A one-dimensional cluster A₃BC with contact forces

The real line holds three bosons A of mass 3, one particle B of mass 2 and one particle C of mass 2. H = Σpᵢ²/2mᵢ + Σgᵢⱼδ(xᵢ − xⱼ) over ten pairs (ħ = 1), where g(AA) = −3, g(AB) = −3, g(AC) = −1 and g(BC) = 1. Is A₃BC stable, and where is the bottom E of its spectrum?

Decimal bounds, including those on the margin of stability, are rounded outwards (lower ones down, upper ones up). Percentages come from the printed bounds.

A pair of reduced mass μ has the cusp exp(−κ|x|), with κ = −μg: κ(AA) = 3 × 3/2 = 9/2, κ(AB) = 3 × 6/5 = 18/5, κ(AC) = 1 × 6/5 = 6/5 and κ(BC) = −1 × 1 = −1. So A₂ is bound at −½ × 9/2 × 3 = −27/4, AB is bound at −½ × 18/5 × 3 = −27/5 and AC is bound at −½ × 6/5 × 1 = −3/5.

Hall–Post: the internal kinetic energy is the sum of the pairs' relative ones with weights (mᵢ + mⱼ)/13, and each weight divides that pair's energy. Dropping the BC repulsion leaves E ≥ −3 × (27/4)/(6/13) − 3 × (27/5)/(5/13) − 3 × (3/5)/(5/13) = −3627/40 = −90.6750.

Barta: E is at least the least Hψ/ψ of any positive ψ. The product ψ of the ten cusps cancels every δ, and decays in each gap at the rate a = Σκ of the pairs spanning it. With vᵢ = −∂ᵢ ln ψ/mᵢ, the ten orderings up to reflection have
ordering | a | v | Hψ/ψ = −Σ½mv² | probability, rounded to sum to 1
AAABC | 69/5, 93/5, 72/5, 13/5 | −23/5, −8/5, 7/5, 59/10, 13/10 | −3751/50 | 0.1607
AAACB | 69/5, 93/5, 72/5, 49/5 | −23/5, −8/5, 7/5, 23/10, 49/10 | −3391/50 | 0.0426
AABAC | 69/5, 93/5, 14, 13/5 | −23/5, −8/5, 23/10, 19/5, 13/10 | −3211/50 | 0.1653
AABCA | 69/5, 93/5, 14, 69/5 | −23/5, −8/5, 23/10, 1/10, 23/5 | −3631/50 | 0.0311
AACAB | 69/5, 93/5, 82/5, 49/5 | −23/5, −8/5, 11/10, 11/5, 49/10 | −3403/50 | 0.0374
AACBA | 69/5, 93/5, 82/5, 69/5 | −23/5, −8/5, 11/10, 13/10, 23/5 | −3511/50 | 0.0266
ABAAC | 69/5, 82/5, 14, 13/5 | −23/5, −13/10, 4/5, 19/5, 13/10 | −2887/50 | 0.1874
ABACA | 69/5, 82/5, 14, 69/5 | −23/5, −13/10, 4/5, 1/10, 23/5 | −3307/50 | 0.0353
ACAAB | 69/5, 14, 82/5, 49/5 | −23/5, −1/10, −4/5, 11/5, 49/10 | −3199/50 | 0.0497
BAAAC | 49/5, 82/5, 14, 13/5 | −49/10, −11/5, 4/5, 19/5, 13/10 | −2779/50 | 0.2639
The least value, in AAABC, proves E ≥ −3751/50 = −75.0200. The probabilities go as 1/Πa, and averaging with their unrounded values gives E ≤ −63.2344.

The v need not be a gradient. Squaring ∂ᵢ + mᵢvᵢ proves E ≥ −max Σ½mv² whenever the separation speeds of two neighbours, before and after their exchange, add up to at least −2g: 6 for AA, 6 for AB, 2 for AC and −2 for BC. The optimum rounds to this, with v reversed and negated in mirror images.
ordering | v | Σ½mv²
AAABC | −4.41, −1.41, 1.59, 5.15, 1.19 | 63.88505
AAACB | −4.54, −1.54, 1.46, 2.5, 4.46 | 63.8138
AABAC | −4.56, −1.56, 1.54, 3.98, 1.7 | 63.863
AABCA | −4.38, −1.38, 2.22, −0.01, 4.27 | 63.91105
AACAB | −4.45, −1.45, 1, 1.96, 4.93 | 63.9248
AACBA | −4.45, −1.45, 1.07, 1.3, 4.33 | 63.81575
ABAAC | −4.66, −2, 0.9, 3.9, 1.79 | 63.8075
ABACA | −4.51, −1.54, 0.86, 0.34, 4.45 | 63.8105
ACAAB | −4.4, −0.42, −0.87, 2.13, 5.16 | 63.7827
BAAAC | −5.52, −2.18, 0.82, 3.82, 1.84 | 63.8818
In BAAAC, for instance, BA has 3.34 + 2.66 = 6 with ABAAC, AA has 2 × 3 = 6 and AC has −1.98 + 3.98 = 2 with BAACA. Hence E ≥ −63.9248.

For an upper bound, let the rate in a gap depend freely on the two groups that it separates: a = 13.6 for A–A₂BC, 10.4 for B–A₃C, 3.2 for C–A₃B, 18.2 for A₂–ABC, 17 for AB–A₂C, 14.6 for AC–A₂B and 13.8 for BC–A₃.
ordering | probability, rounded to sum to 1 | v | Σ½mv² | contacts Σga
AAABC | 0.1724 | −68/15, −23/15, 22/15, 5.3, 1.6 | 68.23 | −40.8 − 54.6 − 41.4 + 3.2 = −133.6
AAACB | 0.0530 | −68/15, −23/15, 22/15, 1.7, 5.2 | 67.51 | −40.8 − 54.6 − 13.8 + 10.4 = −98.8
AABAC | 0.1629 | −68/15, −23/15, 1.8, 3.8, 1.6 | 61.81 | −40.8 − 54.6 − 43.8 − 3.2 = −142.4
AABCA | 0.0383 | −68/15, −23/15, 1.8, 0.5, 68/15 | 68.67 | −40.8 − 54.6 + 14.6 − 13.6 = −94.4
AACAB | 0.0431 | −68/15, −23/15, 0.6, 2.2, 5.2 | 69.01 | −40.8 − 18.2 − 17 − 31.2 = −107.2
AACBA | 0.0329 | −68/15, −23/15, 0.6, 1.7, 68/15 | 68.43 | −40.8 − 18.2 + 17 − 40.8 = −82.8
ABAAC | 0.1745 | −68/15, −1.7, 0.8, 3.8, 1.6 | 58.90 | −40.8 − 51 − 43.8 − 3.2 = −138.8
ABACA | 0.0411 | −68/15, −1.7, 0.8, 0.5, 68/15 | 65.75 | −40.8 − 51 − 14.6 − 13.6 = −120
ACAAB | 0.0537 | −68/15, −0.5, −0.8, 2.2, 5.2 | 66.34 | −13.6 − 14.6 − 51 − 31.2 = −110.4
BAAAC | 0.2281 | −5.2, −2.2, 0.8, 3.8, 1.6 | 59.48 | −31.2 − 51 − 43.8 − 3.2 = −129.2
The unrounded entries give E ≤ −63.5995, and sums of 3, 8 and 24 such functions, with identical particles told apart and then symmetrized, give −63.6607, −63.6933 and −63.7022 (2.2 s).

Against E ≤ −63.7022, relative gaps are 42% for Hall–Post, 18% for Barta and 0.24% for the unrounded v, whose bound is −63.8558 (30 ms). Dropping the BC repulsion lowers that to −66.253. Uncertified, the optimum's multipliers (and the trial state) give probability 0.207 (0.217) to BAAAC, 0.193 (0.180) to AAABC and 0.164 (0.171) to ABAAC, the trial state's three likeliest orderings, while ⟨δ⟩ is 7.21 (7.22) for AA, 6.30 (6.29) for AB, 2.69 (2.65) for AC and 2.00 (2.14) for BC.

The same bound on the fragments gives thresholds of at least −60.6782 for C + A₃B, at least −32.1753 for B + A₃C, −27 for BC + A₃, at least −24.4488 for A + A₂BC, at least −23.9775 for AC + A₂B, at least −14.4752 for AB + A₂C and at least −12.2478 for A₂ + ABC. So A₃BC is stable, by at least 3.0240, or about 4.7% of |E|.